Raising a lower bound for paired electrons, a few operators at a time: 8 electrons in 8 orbitals of VHO₃²⁻

VHO₃²⁻, tetrahedral at the metal. Bond lengths in Å: V–O4 1.66. We keep 8 electrons in 8 localized RHF/def2-SVP orbitals, and freeze the other 42. Filled in the mean field: 1 = σ(V–O4), 2 = p(O3), 3 = pz(O4), 4 = π(V–O4). Empty: 5 = σ*(V–O4), 6 = outer π(V–O4), 7 = outer π′(V–O4), 8 = outer σ(V–O4). Outer orbitals lie beyond the valence shells.

We keep only the states in which every orbital is empty or holds a pair (seniority zero), so that each orbital is a pseudospin. Let b_p remove the pair from orbital p, and n_p = b_p†b_p. Operators on different orbitals commute, b_p b_p = 0 and b_p b_p† = 1 − n_p. Then H = Σ ε_p n_p + Σ_(p<q) [V_pq n_p n_q + K_pq (b_p†b_q + b_q†b_p)], where ε is the energy of a pair, V the repulsion of two pairs and K the exchange integral. It is defined by these rounded values, in millihartree, and any others are zero.
ε1 = −7117, ε2 = −3424, ε3 = −6246, ε4 = −6134, ε5 = −4147, ε6 = −3538, ε7 = −3507, ε8 = −3404
V12 = 962, V13 = 2370, V14 = 2312, V15 = 1711, V16 = 2152, V17 = 2155, V18 = 2082, V23 = 852, V24 = 861, V25 = 1342, V26 = 861, V27 = 837, V28 = 943, V34 = 2277, V35 = 1477, V36 = 2083, V37 = 2127, V38 = 1974, V45 = 1499, V46 = 2058, V47 = 2011, V48 = 1918, V56 = 1375, V57 = 1376, V58 = 1412, V67 = 1946, V68 = 1798, V78 = 1788
K12 = 2, K13 = 58, K14 = 57, K15 = 95, K16 = 24, K17 = 30, K18 = 107, K23 = 2, K24 = 1, K25 = 17, K26 = 3, K27 = 4, K28 = 10, K34 = 29, K35 = 11, K36 = 134, K37 = 15, K38 = 21, K45 = 18, K46 = 14, K47 = 119, K48 = 26, K56 = 10, K57 = 8, K58 = 45, K67 = 24, K68 = 30, K78 = 29

E₀ is the lowest energy of this H for 4 pairs. Leaving out states can only raise the energy, so a lower bound for this H is not one for the whole active space. ⟨H⟩ is linear in the moments, the expectation values of normal-ordered products. As H is real, we can take the state to be real, so that a product and its adjoint have the same moment. Minimizing ⟨H⟩ over all values of the moments that meet a chosen set of necessary conditions is a semidefinite program, and gives a lower bound (the moment or sum-of-squares hierarchy, or bootstrap).

The conditions that we impose are:
- Products of occupations have the moments of some probability distribution over determinants with 4 pairs. Any other moment has the box bounds ±0.5.
- The square O†O has ⟨O†O⟩ ≥ 0 for every real combination O of the operators in a chosen basis, so that their moment matrix ⟨A†B⟩ is positive semidefinite. The basis can hold products of b, b† and n on up to two orbitals. The matrix has a block for each change in the number of pairs: b (with nb), b† (with nb†), b†b (with 1, n and nn), bb and b†b†. A moment enters the program when it first appears in H or in a condition, so a larger basis can bring new unknowns. So we test a candidate on the known part of its matrix, leaving out the operators whose products with it are new moments.

This H is small enough to diagonalize, so we do that first. To make a trial state, we take the main kets of the exact lowest state, and optimize and round their amplitudes. This trial state, which we don't normalize, gives an upper bound. Its kets list the orbitals that hold a pair.
ψ = 200|1 2 3 4⟩ − 12|1 2 4 6⟩ − 11|2 3 4 5⟩ − 10|1 2 3 7⟩ − 7|2 3 4 8⟩ − 3|1 2 3 5⟩ − 3|1 3 4 5⟩ − 2|2 3 4 7⟩ − 2|1 2 3 8⟩ − |2 3 4 6⟩ − |1 2 4 7⟩ − |1 2 4 8⟩
Its energy is U ≈ −13311.123, and its correlation energy, counted from its first ket, is 24. The orbitals hold 1.99, 2.00, 1.99, 1.99, 0.01, 0.01, 0.01 and 0.00 electrons. By the gap we mean U minus the lower bound, and by a gain or loss a rise or fall of the lower bound. We also use E₀ to judge our progress and decide when to stop.

We start with these operators in the basis:
Block b: b1, b2, b3, b4, b5, b6, b7, b8
The bound is then −13451.7.

At each step we look for single operators or small groups that would rule out the current minimizer, and shortlist them, mainly by cheap estimates that use ψ. We try each candidate by solving again, and keep the one that raises the bound most per operator. Those that we show or work through are picked afterwards: the winner, and a sample that favours large gains and violations. Choices are made before rounding, and ties or very near ties are broken arbitrarily. Gains, losses and computed bounds follow from the rounded gaps, so a very small gain or loss shows as zero. Moments, matrix entries, weights and other diagnostics are each rounded from unrounded values, so they can disagree in the last digits, or show as zero when small. Numbers are computed in floating point unless they are called proved. Proved bounds are rounded outwards, and the windows between them come from the printed numbers, as do percentages. By the minimizer we mean the optimal moments, taken near their analytic centre if they aren't unique.

The dual solution is a certificate: it writes ⟨H⟩ as the bound plus nonnegative terms, such as weighted squares. A term's slack is its value in ψ, so the slacks add up to the gap and show where the bound, or ψ, falls short. In a tight certificate, an operator's square can therefore have a large weight only if the operator nearly annihilates ψ. A certificate's split into squares isn't unique, so squares that we quote in different places can come from different splits.

Step 1. The gap is 140.6. We try 30 candidates, and show 9.
Terms with most slack, taking at most one from each block: the square of b1 + 0.97 b3 + 0.96 b4 + 0.52 b5 + … with weight 30 has 82; 56(0.5 + ⟨b1†b3⟩) has 28.
(a) The minimizer has ⟨b1†b4⟩ = −0.5 (0.00 in ψ; coefficient 114 in ⟨H⟩, counting every term with this moment), ⟨n1⟩ = 1, ⟨n4⟩ = 0.99 and ⟨n1n4⟩ = 0.99. For O = b1 − 0.9 n4b1 + 0.5 b4,
⟨O†O⟩ = ⟨n1⟩ + 0.81⟨n1n4⟩ + 0.25⟨n4⟩ − 1.8⟨n1n4⟩ + ⟨b1†b4⟩ = 1.00 + 0.80 + 0.25 − 1.78 − 0.50 = −0.23, against 0.26 in ψ.
Adding n4b1 would bring in 6 new moments. It gains 40.7.
(b) The minimizer has ⟨b1†b3⟩ = −0.5 (0.00 in ψ; coefficient 116 in ⟨H⟩), ⟨n3⟩ = 1.00 and ⟨n1n3⟩ = 1.00. For O = n1b3† + n3b1†,
⟨O†O⟩ = [⟨n1⟩ − ⟨n1n3⟩] + [⟨n3⟩ − ⟨n1n3⟩] + 2⟨b1†b3⟩ = 0.00 + 0.00 − 1.00 = −1.00, against 0.01 in ψ.
Adding n1b3† and n3b1† gains 53.9.
(c) For O = b3 − 0.9 n1b3 + 0.4 b1,
⟨O†O⟩ = ⟨n3⟩ + 0.81⟨n1n3⟩ + 0.16⟨n1⟩ − 1.8⟨n1n3⟩ + 0.8⟨b1†b3⟩ = 1.00 + 0.81 + 0.16 − 1.80 − 0.40 = −0.23, against 0.17 in ψ.
Adding n1b3 would bring in 6 new moments. It gains 50.2.
Gains from other candidates: the constant, n1 and b3†b1 → 53.9; n1b4 → 48.6; n3b1 → 43.4; n3b2 → 1.0; n4b3 → 21.3; b1†, b3† and b4† → 133.2.
We keep n1b3. To see why n1b3 and b3 go together, note that n1b3|1 2 3 4⟩ = b3|1 2 3 4⟩. So this ket of ψ is annihilated by n1b3 − b3. Its square averages to 0.004 in ψ, against 1.0 for n1b3 alone. The new certificate has n1b3 in the square of b3 − 0.98 n1b3 + 0.09 b1 + 0.05 b4, with weight 588.

In tables, O combines the new operators, and perhaps some already in the basis, so that its square has a negative average at the minimizer.

Step 2. The gap is 90.4. We try 32 candidates, and show 6.
The off-diagonal moments that lower the minimizer's energy most, relative to ψ, are ⟨b1†b4⟩ = −0.5 (0.00 in ψ; coefficient 114 in ⟨H⟩), ⟨b3†b4⟩ = −0.49 (0.00 in ψ; coefficient 58 in ⟨H⟩), ⟨b1†b3⟩ = −0.07 (0.00 in ψ; coefficient 116 in ⟨H⟩) and ⟨b1†b5⟩ = −0.085 (−0.054 in ψ; coefficient 190 in ⟨H⟩).
The minimizer has ⟨b1†b4⟩ = −0.5 (0.00 in ψ; coefficient 114 in ⟨H⟩), ⟨n1⟩ = 0.99, ⟨n4⟩ = 1.00 and ⟨n1n4⟩ = 0.99. For O = n1b4† + n4b1†,
⟨O†O⟩ = [⟨n1⟩ − ⟨n1n4⟩] + [⟨n4⟩ − ⟨n1n4⟩] + 2⟨b1†b4⟩ = 0.00 + 0.01 − 1.00 = −0.99, against 0.01 in ψ.
Adding n1b4† and n4b1† would constrain ⟨b1†b4⟩, whose box-bound term has slack 50. They gain 50.6.
Other candidates:
add | O | ⟨O†O⟩ | in ψ | gain
b3†b1, b4†b1 | b3†b1 + b4†b1 | −1.0 | 0.01 | 26.6
n1b4 | b4 − 0.9 n1b4 + 0.5 b1 | −0.24 | 0.26 | 40.2
n1b4, n3b4, n4b3 | b3 + n1b4 − 0.8 n3b4 − 0.8 n4b3 | −0.91 | 0.089 | 70.3
n4b1 | b1 − 0.9 n4b1 + 0.4 b4 | −0.23 | 0.17 | 40.4
b2†, b3†, b4† | b2† + b3† + b4† | −3.0 | 0.01 | 27.3
We keep n4b1. Note that n4b1|1 2 3 4⟩ = b1|1 2 3 4⟩. So this ket of ψ is annihilated by n4b1 − b1. Its square averages to 0.003 in ψ, against 1.0 for n4b1 alone. The new certificate has n4b1 in the square of b1 − n4b1 + 0.17 b4 + 0.09 n1b3, with weight 297.

Step 3. The gap is 50.0. We try 32 candidates, and show 9.
Terms with most slack: 34(0.5 + ⟨b3†b4⟩) has 17; the square of b1 − 0.89 n4b1 + 0.68 b3 − 0.56 n1b3 + … with weight 279 has 14; 10(0.5 + ⟨n1b3†b4⟩) has 5.
Off the diagonal, the energy is lowered most by ⟨b3†b4⟩ = −0.5 (0.00 in ψ; coefficient 58 in ⟨H⟩), ⟨b1†b4⟩ = −0.13 (0.00 in ψ; coefficient 114 in ⟨H⟩) and ⟨b1†b5⟩ = −0.12 (−0.05 in ψ; coefficient 190 in ⟨H⟩).
The minimizer has ⟨b2†b3⟩ = −0.5 (0.00 in ψ; coefficient 4 in ⟨H⟩), ⟨b3†b4⟩ = −0.5 (0.00 in ψ; coefficient 58 in ⟨H⟩), ⟨b2†b4⟩ = −0.43 (0.00 in ψ; coefficient 2 in ⟨H⟩), ⟨n2⟩ = 1, ⟨n3⟩ = 1 and ⟨n4⟩ = 0.98. For O = b2† + b3† + 0.9 b4†,
⟨O†O⟩ = [1 − ⟨n2⟩] + [1 − ⟨n3⟩] + 0.81[1 − ⟨n4⟩] + 2⟨b2†b3⟩ + 1.8⟨b2†b4⟩ + 1.8⟨b3†b4⟩ = 0.00 + 0.00 + 0.02 − 1.00 − 0.77 − 0.90 = −2.65, against 0.01 in ψ.
Adding b2†, b3† and b4† would constrain ⟨b3†b4⟩ and ⟨b2†b3⟩, whose box-bound terms have slack 17 + 1 = 18. They gain 26.2.
Other candidates:
add | O | ⟨O†O⟩ | in ψ | gain
b3†b1, b4†b1 | b3†b1 + b4†b1 | −1.0 | 0.01 | 24.2
n3, b3†b4, n3n4 | b3†b4 + 0.7 n3 − 0.5 n3n4 | −0.65 | 0.045 | 24.5
n3b4 | b4 − 0.9 n3b4 + 0.4 n1b3 | −0.23 | 0.17 | 22.4
n4b3 | b3 − 0.9 n4b3 + 0.5 b4 | −0.22 | 0.26 | 22.4
n4b5 | n4b5 + 0.1 n4b1 | −0.011 | 0.0023 | 2.3
b3†, b4† | b3† + b4† | −1.0 | 0.01 | 24.5
b3†, n3b4† | b3† + n3b4† | −1.0 | 0.01 | 24.5
n3b4†, n4b3† | n3b4† + n4b3† | −1.0 | 0.01 | 24.5
We keep n3b4. Note that n3b4|1 2 3 4⟩ = b4|1 2 3 4⟩. So this ket of ψ is annihilated by n3b4 − b4. Its square averages to 0.004 in ψ, against 1.0 for n3b4 alone. The new certificate has n3b4 in the square of b4 − n3b4 + 0.05 b3 + …, with weight 353.

If a square averages to −v at the minimizer, forcing it up to zero should raise the bound by about kv²/2, where k is its stiffness. A new operator often gains more than that, since it allows other squares too. One extra solve gives the stiffness of every square: 1/k = gᵀ(∇²Φ)⁻¹g, where g is the gradient of that average with respect to the independent moments, and Φ = −μ Σ log det is the interior-point solver's barrier, summed over the blocks and scalar inequalities, at the central path's point with μ = gap/200. These estimates can be a poor guide, so we leave them out at steps where box bounds account for much of the gap, and out of a step's table, or its set of worked examples, if that has an estimate far above the gap.

Step 4. The gap is 27.57. We try 32 candidates, and show 9.
Terms with most slack: the square of b3 − 0.95 n1b3 + 0.65 b1 + 0.62 b5 + … with weight 419 has 11.
Off the diagonal, the energy is lowered most by ⟨b1†b4⟩ = −0.14 (0.00 in ψ; coefficient 114 in ⟨H⟩), ⟨b1†b5⟩ = −0.13 (−0.05 in ψ; coefficient 190 in ⟨H⟩) and ⟨b1†b3⟩ = −0.06 (0.00 in ψ; coefficient 116 in ⟨H⟩).
The minimizer has ⟨n3b1†b4⟩ = −0.14 (0.00 in ψ; coefficient 0 in ⟨H⟩), ⟨n3⟩ = 0.99, ⟨n1n3⟩ = 0.99 and ⟨n3n4⟩ = 0.97. For O = b1†b3 + 0.9 b4†b3,
⟨O†O⟩ = [⟨n3⟩ − ⟨n1n3⟩] + 0.81[⟨n3⟩ − ⟨n3n4⟩] + 1.8⟨n3b1†b4⟩ = 0.00 + 0.02 − 0.25 = −0.23, against 0.010 in ψ.
Adding b1†b3 and b4†b3 would give the enlarged matrix the lowest eigenvalue −0.13, whose eigenvector's square has stiffness 2300, which suggests a gain of 19. They gain 9.91.
Other candidates:
add | lowest eigenvector of the enlarged matrix | eigenvalue −v | eigenvector's square in ψ | k | kv²/2 | gain
n1b4 | 0.6 n1b4 − 0.5 b1 + 0.5 n4b1 − 0.3 b4 + … | −0.079 | 0.0076 | 5500 | 17 | 9.93
n2b3 | 0.7 n2b3 − 0.4 b3 − 0.4 b2 − 0.4 n1b3 + … | −0.18 | 0.22 | 50 | 0.81 | 1.42
n3b1 | 0.6 n3b1 − 0.5 b3 + 0.5 n1b3 − 0.3 b1 + … | −0.030 | 0.0049 | 9600 | 4.3 | 3.04
n3b2 | 0.7 b2 − 0.6 n3b2 + 0.2 b3 + 0.1 n1b3 + … | −0.12 | 0.13 | 130 | 0.94 | 1.70
n4b5 | 0.8 n4b5 + 0.5 b5 + 0.09 n4b1 + 0.09 b1 + … | −0.023 | 0.012 | 10000 | 2.6 | 1.83
b4†, n4b1† | 0.7 n4b1† + 0.7 b4† | −0.13 | 0.005 | 2300 | 19 | 9.93
n1b2†, n2b1† | 0.7 n1b2† − 0.7 n2b1† | −0.50 | 0.001 | 19 | 2.4 | 0.79
n1b4†, n4b1† | 0.7 n4b1† + 0.7 n1b4† | −0.13 | 0.005 | 2300 | 19 | 9.93
We keep n1b4. Note that n1b4|1 2 3 4⟩ = b4|1 2 3 4⟩. So this ket of ψ is annihilated by n1b4 − b4. Its square averages to 0.004 in ψ, against 1.0 for n1b4 alone. The new certificate has n1b4 in the square of b1 − 0.97 n4b1 − 0.4 n1b3 − 0.39 n1b4 + 0.39 b4 + …, with weight 134.

Step 5. The gap is 17.64. We try 32 candidates, and show 7.
Off the diagonal, the energy is lowered most by ⟨b1†b5⟩ = −0.11 (−0.05 in ψ; coefficient 190 in ⟨H⟩), ⟨b1†b3⟩ = −0.08 (0.00 in ψ; coefficient 116 in ⟨H⟩), ⟨b3†b4⟩ = −0.12 (0.00 in ψ; coefficient 58 in ⟨H⟩) and ⟨b1†b8⟩ = −0.050 (−0.035 in ψ; coefficient 214 in ⟨H⟩).
The minimizer has ⟨n3b2†b4⟩ = −0.5 (0.00 in ψ; coefficient 0 in ⟨H⟩), ⟨n2⟩ = 1, ⟨n2n4⟩ = 1.00, ⟨n3n4⟩ = 0.98 and ⟨n2n3n4⟩ = 0.98. For O = n3b4 − 0.9 n2b4 + 0.4 b2,
⟨O†O⟩ = ⟨n3n4⟩ + 0.81⟨n2n4⟩ + 0.16⟨n2⟩ − 1.8⟨n2n3n4⟩ + 0.8⟨n3b2†b4⟩ = 0.98 + 0.81 + 0.16 − 1.76 − 0.40 = −0.21, against 0.17 in ψ.
Adding n2b4 would bring in 7 new moments, and give eigenvalue −0.19 and stiffness 6.9, so we expect 0.12. It gains 0.30. The new minimizer satisfies this square mainly by moving ⟨n3b2†b4⟩ from −0.5 to −0.06.
Other candidates:
add | eigenvector | −v | in ψ | k | kv²/2 | gain
b3†b1, b4†b1 | 0.7 b4†b1 + 0.7 b3†b1 | −0.11 | 0.003 | 1400 | 8.5 | 4.60
n3b1 | 0.5 n3b1 − 0.5 b3 + 0.5 n1b3 − 0.3 b1 + … | −0.039 | 0.0041 | 6000 | 4.6 | 4.25
n4b3 | 0.6 n4b3 + 0.5 n3b4 − 0.3 b3 − 0.3 n1b3 + … | −0.078 | 0.0076 | 2600 | 7.9 | 4.60
b3†, n3b2†, n3b4† | 0.7 n3b2† + 0.5 n3b4† + 0.5 b3† | −0.77 | 0.002 | 6.9 | 2.0 | 6.47
n3b4†, n4b3† | 0.7 n3b4† + 0.7 n4b3† | −0.11 | 0.003 | 1400 | 8.5 | 4.59
b1†b3†, b1†b5† | 0.7 b1†b3† − 0.7 b1†b5† | −0.0082 | 0.00067 | 89000 | 3.0 | 4.02
We keep n4b3. Note that n1b3|1 2 3 4⟩ = n4b3|1 2 3 4⟩. So this ket of ψ is annihilated by n1b3 − n4b3. Its square averages to 0.007 in ψ, against 1.0 for n1b3 alone. The new certificate has n4b3 in the square of n1b3 + 0.82 b4 − 0.82 n3b4 − 0.5 n4b3 + …, with weight 66.

Step 6. The gap is 13.04. We try 32 candidates, and show 8.
Terms with most slack: the square of n1b3 − 0.97 b3 − 0.51 b5 − 0.37 b8 + … with weight 501 has 9.1.
(a) The minimizer has ⟨b2†b3⟩ = −0.5 (0.00 in ψ; coefficient 4 in ⟨H⟩), ⟨n2⟩ = 1, ⟨n3⟩ = 1.00 and ⟨n2n3⟩ = 1.00. For O = n2b3† + n3b2†,
⟨O†O⟩ = [⟨n2⟩ − ⟨n2n3⟩] + [⟨n3⟩ − ⟨n2n3⟩] + 2⟨b2†b3⟩ = 0.00 + 0.00 − 1.00 = −1.00, against less than 0.01 in ψ.
Adding n2b3† and n3b2† would give eigenvalue −0.50 and stiffness 50, so we expect 6.3. They gain 1.54.
(b) The minimizer has ⟨b1†b3⟩ = −0.09 (0.00 in ψ; coefficient 116 in ⟨H⟩), ⟨n1⟩ = 0.99 and ⟨n1n3⟩ = 0.989. For O = b1 + b3 − n3b1 − 0.9 n1b3,
⟨O†O⟩ = ⟨n1⟩ + ⟨n3⟩ + 1.81⟨n1n3⟩ + 2⟨b1†b3⟩ − 3.8⟨n1n3⟩ = 0.990 + 1.000 + 1.790 − 0.180 − 3.758 = −0.158, against 0.019 in ψ.
Adding n3b1 would bring in 5 new moments, and give eigenvalue −0.057 and stiffness 4500, so we expect 7.3. It gains 5.49.
Gains from other candidates: b1†b4 and b3†b4 → 5.28; n2b1 → 0.11; n2b4 → 0.38; n4b6 → 0.29; n1b3† and n3b1† → 5.49; b1†b3† and b1†b5† → 3.31.
We keep n3b1. The new certificate has n3b1 in the square of n1b3 − 0.88 b3 + 0.41 n1b4 + 0.22 n3b1 + …, with weight 245.

Step 7. The gap is 7.55. We try 32 candidates, and show 8.
Terms with most slack: the square of n1b4 − 0.83 b5 − 0.78 b4 − 0.71 b8 + … with weight 241 has 2.3; 3.1(0.5 + ⟨b2†b3⟩) has 1.6.
add | O | ⟨O†O⟩ | in ψ | gain
b2†b1, b3†b1 | b2†b1 + b3†b1 | −1.0 | <0.01 | 1.52
n1b5 | b5 − 0.6 n1b5 + 0.1 b1 | −0.0075 | 0.0021 | 1.93
n2b3 | b3 − 0.9 n2b3 + 0.4 b2 | −0.23 | 0.17 | 1.53
n2b4 | b4 − 0.9 n2b4 + 0.4 b2 | −0.23 | 0.17 | 0.39
n4b2 | b2 − 0.9 n4b2 + 0.5 n3b4 | −0.23 | 0.26 | 0.30
n4b6 | n4b6 + 0.06 n4b3 | −0.0035 | 0.00004 | 0.09
n1b2†, n2b1† | n1b2† − n2b1† | −1.0 | <0.01 | 0.04
n2b3†, n3b2† | n2b3† + n3b2† | −1.0 | <0.01 | 1.55
We keep n1b5. The new certificate has n1b5 in the square of b5 − n1b5 + 0.05 b1 + …, with weight 518.

Step 8. The gap is 5.62. We try 32 candidates, and show 8.
Terms with most slack: 3.0(0.5 + ⟨b2†b3⟩) has 1.5; the square of b8 + 0.6 b6 + 0.56 b5 + 0.53 b7 + … with weight 716 has 0.9.
(a) The minimizer has ⟨b2†b3⟩ = −0.5 (0.00 in ψ; coefficient 4 in ⟨H⟩), ⟨n2⟩ = 1, ⟨n3⟩ = 1.00 and ⟨n2n3⟩ = 1.00. For O = b3 − 0.9 n2b3 + 0.4 b2,
⟨O†O⟩ = ⟨n3⟩ + 0.81⟨n2n3⟩ + 0.16⟨n2⟩ − 1.8⟨n2n3⟩ + 0.8⟨b2†b3⟩ = 1.00 + 0.81 + 0.16 − 1.80 − 0.40 = −0.23, against 0.17 in ψ.
Adding n2b3 would bring in 9 new moments. It gains 1.52.
(b) The minimizer has ⟨n1b2†b3⟩ = −0.5 (0.00 in ψ; coefficient 0 in ⟨H⟩), ⟨n1⟩ = 1.00, ⟨n1n2⟩ = 1.00 and ⟨n1n3⟩ = 0.99. For O = b2†b1 + b3†b1,
⟨O†O⟩ = [⟨n1⟩ − ⟨n1n2⟩] + [⟨n1⟩ − ⟨n1n3⟩] + 2⟨n1b2†b3⟩ = 0.00 + 0.01 − 1.00 = −0.99, against less than 0.01 in ψ.
Adding b2†b1 and b3†b1 would constrain ⟨n1b2†b3⟩, whose box-bound term has slack 0.0. They gain 1.49.
Gains from other candidates: n1b2, n2b3 and n3b2 → 1.88; n2b1 → 0.39; n2b4 → 0.37; n3b2 → 1.32; n1b2† and n2b3† → 1.49; n2b3† and n3b2† → 1.54.
We keep n2b3.

Step 9. The gap is 4.10. We try 31 candidates, and show 9.
Off the diagonal, the energy is lowered most by ⟨b1†b8⟩ = −0.044 (−0.035 in ψ; coefficient 214 in ⟨H⟩), ⟨b1†b2⟩ = −0.5 (0.00 in ψ; coefficient 4 in ⟨H⟩) and ⟨b2†b4⟩ = −0.5 (0.00 in ψ; coefficient 2 in ⟨H⟩).
add | eigenvector | −v | in ψ | k | kv²/2 | gain
b1†b3, b2†b3, b4†b3 | 0.7 b2†b3 + 0.5 b1†b3 + 0.5 b4†b3 | −0.71 | 0.003 | 6.2 | 1.6 | 0.72
n1b2 | 0.7 b2 − 0.6 n1b2 + 0.1 n3b1 + 0.1 n4b1 + … | −0.13 | 0.15 | 26 | 0.22 | 0.34
n2b1 | 0.7 n2b1 − 0.4 b2 − 0.3 b1 − 0.3 n3b1 + … | −0.21 | 0.25 | 12 | 0.26 | 0.40
n2b4 | 0.7 n2b4 − 0.4 b2 − 0.3 b4 − 0.3 n1b4 + … | −0.21 | 0.25 | 9.0 | 0.20 | 0.35
n4b2 | 0.7 b2 − 0.6 n4b2 + 0.1 n1b4 + 0.1 b4 + … | −0.13 | 0.14 | 19 | 0.16 | 0.31
b1†, b2†, b4† | 0.7 b2† + 0.5 b1† + 0.5 b4† | −0.71 | 0.003 | 6.3 | 1.6 | 0.74
b4†, n1b2†, n4b1† | 0.7 n1b2† + 0.5 n4b1† + 0.5 b4† | −0.71 | 0.003 | 6.3 | 1.6 | 0.74
n1b2†, n1b4†, n4b1† | 0.7 n1b2† + 0.5 n4b1† + 0.5 n1b4† | −0.71 | 0.003 | 6.3 | 1.6 | 0.74
n1b2†, n2b4† | 0.7 n1b2† + 0.7 n2b4† | −0.50 | 0.002 | 5.3 | 0.66 | 0.36
We keep n2b1. The new certificate has n2b1 in the square of b3 − 0.71 n2b3 + 0.5 b1 − 0.25 n2b1 + …, with weight 112.

Step 10. The gap is 3.70. We try 30 candidates, and show 12.
(a) The minimizer has ⟨b2†b4⟩ = −0.5 (0.00 in ψ; coefficient 2 in ⟨H⟩), ⟨n4⟩ = 0.99 and ⟨n2n4⟩ = 0.99. For O = b4† + n4b2†,
⟨O†O⟩ = [1 − ⟨n4⟩] + [⟨n4⟩ − ⟨n2n4⟩] + 2⟨b2†b4⟩ = 0.01 + 0.00 − 1.00 = −0.99, against less than 0.01 in ψ.
Adding b4† and n4b2† would give eigenvalue −0.50 and stiffness 6.2, so we expect 0.78. They gain 0.36.
(b) The minimizer has ⟨b5†b8⟩ = 0.0030 (0.0021 in ψ; coefficient 90 in ⟨H⟩) and ⟨n5⟩ = 0.0040 (0.0034 in ψ). For A = b1†b5† and B = b1†b8†,
⟨A†A⟩ = 1 − ⟨n1⟩ − ⟨n5⟩ + ⟨n1n5⟩ = 0
⟨A†B⟩ = ⟨b5†b8⟩ − ⟨n1b5†b8⟩ = 0.0028, ⟨B†B⟩ = 1 − ⟨n1⟩ − ⟨n8⟩ + ⟨n1n8⟩ = 0.004
So O = A − 0.5B has ⟨O†O⟩ = −0.0018, against 0.00021 in ψ.
Adding b1†b5† and b1†b8† would give eigenvalue −0.0015 and stiffness 910000, so we expect 1.0. They gain 0.89.
Gains from other candidates: b2†b1 and b4†b1 → 0.35; n1b8 → 0.16; n2b7 → 0.10; n3b2 → 0.01; n3b7 → 0.21; n4b2 → 0.31; n4b6 → 0.17; n4b7 → 0.20; b2† and n2b4† → 0.36; n2b4† and n4b2† → 0.36.
We keep b1†b5† and b1†b8†.

Step 11. The gap is 2.813. We try 32 candidates, and show 8.
Slack in each block or other part of the certificate, leaving out any that rounds to zero: box bounds 0.36, determinants 0.38, b 1.96, b†b† 0.11.
Terms with most slack: the square of b8 + 0.91 b7 + 0.87 b6 + 0.78 b5 + … with weight 273 has 0.8; 0.66(0.5 + ⟨b2†b4⟩) has 0.33.
(a) The minimizer has ⟨b2†b4⟩ = −0.5 (0.00 in ψ; coefficient 2 in ⟨H⟩), ⟨n2⟩ = 1.00 and ⟨n2n4⟩ = 1.00. For O = b2† + n2b4†,
⟨O†O⟩ = [1 − ⟨n2⟩] + [⟨n2⟩ − ⟨n2n4⟩] + 2⟨b2†b4⟩ = 0.00 + 0.00 − 1.00 = −1.00, against less than 0.01 in ψ.
Adding b2† and n2b4† would give eigenvalue −0.50 and stiffness 8.5, so we expect 1.1. They gain 0.360.
(b) The minimizer has ⟨n4⟩ = 1.00. For O = n2b4† + n4b2†,
⟨O†O⟩ = [⟨n2⟩ − ⟨n2n4⟩] + [⟨n4⟩ − ⟨n2n4⟩] + 2⟨b2†b4⟩ = 0.00 + 0.00 − 1.00 = −1.00, against less than 0.01 in ψ.
Adding n2b4† and n4b2† would give eigenvalue −0.50 and stiffness 8.5, so we expect 1.1. They gain 0.361.
(c) For O = b4 − 0.9 n2b4 + 0.4 b2,
⟨O†O⟩ = ⟨n4⟩ + 0.81⟨n2n4⟩ + 0.16⟨n2⟩ − 1.8⟨n2n4⟩ + 0.8⟨b2†b4⟩ = 1.00 + 0.81 + 0.16 − 1.80 − 0.40 = −0.23, against 0.17 in ψ.
Adding n2b4 would bring in 5 new moments, and give eigenvalue −0.18 and stiffness 19, so we expect 0.31. It gains 0.366.
Gains from other candidates: b2†b1 and b4†b1 → 0.351; n4b2 → 0.314; b2† and b4† → 0.360; b4† and n4b2† → 0.361; n1b2† and n2b4† → 0.351.
We keep n2b4. The new certificate has n2b4 in the square of b4 − 0.84 n2b4 + 0.51 b3 − 0.5 n2b3 + …, with weight 71.

Step 12. The gap is 2.447. We try 31 candidates, and show 12.
(a) The minimizer has ⟨n4n7⟩ = 0.0032 (0.0001 in ψ), ⟨n7⟩ = 0.0032, ⟨n2n4⟩ = 1.00 and ⟨n2b4†b7⟩ = −0.054. For O = b7 − 0.6 n4b7 + 0.05 n2b4,
⟨O†O⟩ = ⟨n7⟩ + 0.36⟨n4n7⟩ + 0.0025⟨n2n4⟩ − 1.2⟨n4n7⟩ + 0.1⟨n2b4†b7⟩ = 0.0032 + 0.0012 + 0.0025 − 0.0038 − 0.0054 = −0.0023, against 0.00004 in ψ.
Adding n4b7 would bring in 9 new moments, and give eigenvalue −0.0018 and stiffness 400000, so we expect 0.65. It gains 0.215.
(b) The minimizer has ⟨n4n6⟩ = 0.0012 (0.0036 in ψ), ⟨n3n4⟩ = 0.99 and ⟨n4b3†b6⟩ = −0.061. For O = n4b6 + 0.06 n4b3,
⟨O†O⟩ = ⟨n4n6⟩ + 0.0036⟨n3n4⟩ + 0.12⟨n4b3†b6⟩ = 0.0012 + 0.0036 − 0.0073 = −0.0025, against 0.00004 in ψ.
Adding n4b6 would bring in 9 new moments, and give eigenvalue −0.0043 and stiffness 28000, so we expect 0.26. It gains 0.128.
Gains from other candidates: b4†b7 and n2n4 → 0.214; b7†b4, n1n7 and n3n7 → 0.211; n1b2 → 0.002; n1b6 → 0.011; n2b5 → 0.015; n3b6 → 0.171; n3b7 → 0.168; n4b7† and n7b4† → 0.214; b1†b3† → 0.005; b1†b4† → 0.005.
We keep n4b7.

Step 13. The gap is 2.232. We try 30 candidates, and show 6.
Off the diagonal, the energy is lowered most by ⟨b1†b8⟩ = −0.040 (−0.035 in ψ; coefficient 214 in ⟨H⟩), ⟨b4†b7⟩ = −0.0526 (−0.0495 in ψ; coefficient 238 in ⟨H⟩), ⟨b1†b4⟩ = −0.005 (0.002 in ψ; coefficient 114 in ⟨H⟩) and ⟨b1†b5⟩ = −0.0577 (−0.0544 in ψ; coefficient 190 in ⟨H⟩).
add | eigenvector | −v | in ψ | k | kv²/2 | gain
b1†b8, n1n2 | b1†b8 + 0.04 n1n2 | −0.0016 | 0.00004 | 330000 | 0.42 | 0.181
n1b8 | 0.8 b8 − 0.5 n1b8 + … | −0.0010 | 0.00002 | 870000 | 0.44 | 0.181
n2b5 | 0.6 n1b5 − 0.6 n2b5 + 0.6 b5 + … | −0.00022 | 0.000042 | 650000 | 0.016 | 0.015
n3b2 | 0.5 b3 + 0.5 b2 − 0.5 n3b2 − 0.4 n2b3 + … | −0.0041 | 0.0011 | 1100 | 0.009 | 0.012
n3b6 | 0.9 b6 − 0.5 n3b6 + … | −0.0018 | 0.00002 | 140000 | 0.23 | 0.161
b1†b4† | 0.7 b1†b4† − 0.6 b1†b5† + 0.3 b1†b8† | −0.00019 | 0.00010 | 290000 | 0.005 | 0.006
We keep n1b8.

Step 14. The gap is 2.051. We try 31 candidates, and show 9.
Slack by part: determinants 0.01, b 1.96, b†b† 0.08.
add | eigenvector | −v | in ψ | k | kv²/2 | gain
b1†b4, b3†b4, b6†b4 | 0.9 b3†b4 + 0.5 b1†b4 + 0.06 b6†b4 | −0.0032 | 0.0012 | 81000 | 0.41 | 0.272
n3b2 | 0.5 b3 + 0.5 b2 − 0.5 n3b2 − 0.4 n2b3 + … | −0.0043 | 0.0010 | 920 | 0.009 | 0.013
n3b5 | 0.6 n3b5 − 0.4 b5 − 0.4 n1b5 + 0.3 b3 + … | −0.00014 | 0.00026 | 1100000 | 0.011 | 0.016
n4b2 | 0.4 b2 − 0.4 n4b2 + 0.4 b3 − 0.3 b1 + … | −0.0039 | 0.00082 | 160 | 0.001 | 0.003
n4b6 | 0.8 n4b6 + 0.5 b6 + 0.05 n4b3 + 0.04 b3 + … | −0.0025 | 0.00010 | 22000 | 0.069 | 0.034
b1†, b3†, n3b4† | 0.6 b3† + 0.6 b1† + 0.6 n3b4† | −0.0039 | 0.0052 | 68000 | 0.52 | 0.317
b1†, n1b3†, n3b4† | 0.6 n1b3† + 0.6 b1† + 0.6 n3b4† | −0.0039 | 0.0052 | 67000 | 0.51 | 0.258
b1†, n2b3†, n3b4† | 0.6 n2b3† + 0.6 b1† + 0.6 n3b4† | −0.0039 | 0.0052 | 73000 | 0.56 | 0.316
b1†b4† | 0.7 b1†b4† − 0.6 b1†b5† + 0.3 b1†b8† | −0.00019 | 0.000070 | 280000 | 0.005 | 0.005
We keep b1†, b3† and n3b4†.

Step 15. The gap is 1.734. We try 32 candidates, and show 6.
add | eigenvector | −v | in ψ | k | kv²/2 | gain
n3b6 | 0.9 b6 − 0.5 n3b6 + … | −0.0020 | 0.00002 | 100000 | 0.20 | 0.044
b2† | 0.7 b2† + 0.7 b3† + 0.07 b1† + 0.06 n3b4† | −0.016 | 0.0021 | 460 | 0.059 | 0.027
b5† | 0.8 b1† + 0.5 n3b4† + 0.3 b3† + 0.06 b5† | −0.0031 | 0.0030 | 120000 | 0.58 | 0.342
n2b4†, n2b5† | 0.8 b1† + 0.5 n2b4† + 0.3 b3† + 0.06 n2b5† | −0.0034 | 0.0030 | 120000 | 0.69 | 0.416
n3b6† | 0.9 b3† + 0.3 b1† + 0.08 n3b4† + 0.06 n3b6† | −0.0035 | 0.00074 | 110000 | 0.67 | 0.370
b3b4, b4b6 | b4b6 + 0.06 b3b4 | −0.0029 | 0.00004 | 37000 | 0.16 | 0.037
We keep n3b6†.

Steps 16 to 20, showing only what we keep:
step | gap | add | O | ⟨O†O⟩ | in ψ | gain
16 | 1.364 | n2b4†, n2b7† | n2b4† + 0.7 b1† + 0.06 n2b7† | −0.0036 | 0.0041 | 0.253
17 | 1.111 | n1b5† | b1† + 0.6 n2b4† + 0.3 b3† + 0.07 n1b5† | −0.00072 | 0.0041 | 0.047
18 | 1.064 | n1b8† | b1† + 0.5 n2b4† + 0.06 n1b5† + 0.04 n1b8† | −0.0011 | 0.0013 | 0.238
19 | 0.826 | n2b7 | n1b5 − n2b7 | −0.42 | 0.002 | 0.169
20 | 0.657 | n3b6 | n2b7 − n3b6 | −0.43 | 0.003 | 0.164

With 24 operators added, the bound is −13311.616 and the gap is 0.493. We stop here, because little is left to gain in this way.

Gains from completing one block: b†b → 0.150; b → 0.130; b† → 0.150; bb → 0.030; b†b† → 0.067.
Putting every allowed operator into the basis would leave a gap of 0.343.

To see which of the first 18 choices still matter, we take each out of the final basis in turn:
operators | gain when added | loss if removed now
n1b3 | 50.2 | 0.091
n4b1 | 40.4 | 0.000
n3b4 | 22.4 | 0.023
n1b4 | 9.93 | 0.079
n4b3 | 4.60 | 0.001
n3b1 | 5.49 | 0.096
n1b5 | 1.93 | 0.379
n2b3 | 1.52 | 1.610
n2b1 | 0.40 | 0.797
b1†b5†, b1†b8† | 0.89 | 0.027
n2b4 | 0.366 | 0.609
n4b7 | 0.215 | 0.011
n1b8 | 0.181 | 0.240
b1†, b3†, n3b4† | 0.317 | 1.527
n3b6† | 0.370 | 0.170
n2b4†, n2b7† | 0.253 | 0.403
n1b5† | 0.047 | 0.414
n1b8† | 0.238 | 0.242

A cheaper search takes the candidate with the highest score per operator at each step, without trying the others. Let −v be the lowest eigenvalue that the candidate's block would have at the minimizer, and s the average in ψ of that eigenvector's square. From the same start, each score picks up to 13 operators, and stops sooner if it finds no candidate that fits. These are its picks, and the gap after each:
By the violation v: b1†, b3† and b4† → 7.39; b2† → 5.42; b5† → 2.480; b6† → 2.213; n6b3† → 2.086; b7† → 1.825; b8† → 0.502; n1b2† → 0.460; n1b2 → 0.454; n5b8† and n8b5† → 0.439.
By the relative violation v/(v + s): n1b8 → 140.1; n3b6 → 140.0; n4b7 → 139.9; n1b5 → 138.3; n5b8 → 137.5; n2b5 → 137.5; n2b4 → 136.7; n5b1 → 136.7; n2b7 → 136.6; n5b4 → 136.6; n5b2 → 136.6; n4b2 → 136.6; n7b5 → 136.6.
By their product v²/(v + s): b1†, b3† and b4† → 7.39; b2† → 5.42; n1b5† and n5b1† → 2.991; b5† → 2.480; n3b6† and n6b3† → 2.269; b6† → 2.085; n5b6† → 2.081; b7† → 1.822; n5b6 → 1.747.
The search above left 2.232 after 13 operators.

The sum-of-squares certificate for the conditions that we chose, rounded to rational numbers and verified in exact arithmetic, proves E₀ ≥ −13311.617. These are some of its main squares:
weight | operator | slack
2997 | n2b7 − 0.51 b7 + 0.05 n2b4 + … | 0.021
2204 | b6 − 0.18 n3b6 + 0.06 b3 + … | 0.105
1497 | b7 + 0.06 b4 − 0.04 n4b7 + … | 0.045
1245 | b8 + 0.25 b5 + 0.05 b1 + … | 0.072
864 | b5 + 0.05 b1 + … | 0.066
624 | b1† + 0.09 b3† + 0.09 n2b4† + 0.06 n1b5† + … | 0.025

With the trial state, we have proved −13311.617 ≤ E₀ ≤ −13311.123, a window of 0.494, or 2.1% of ψ's correlation energy. Our earlier diagonalization gave E₀ ≈ −13311.467, so the lower bound is off by 0.150 and the upper by 0.344.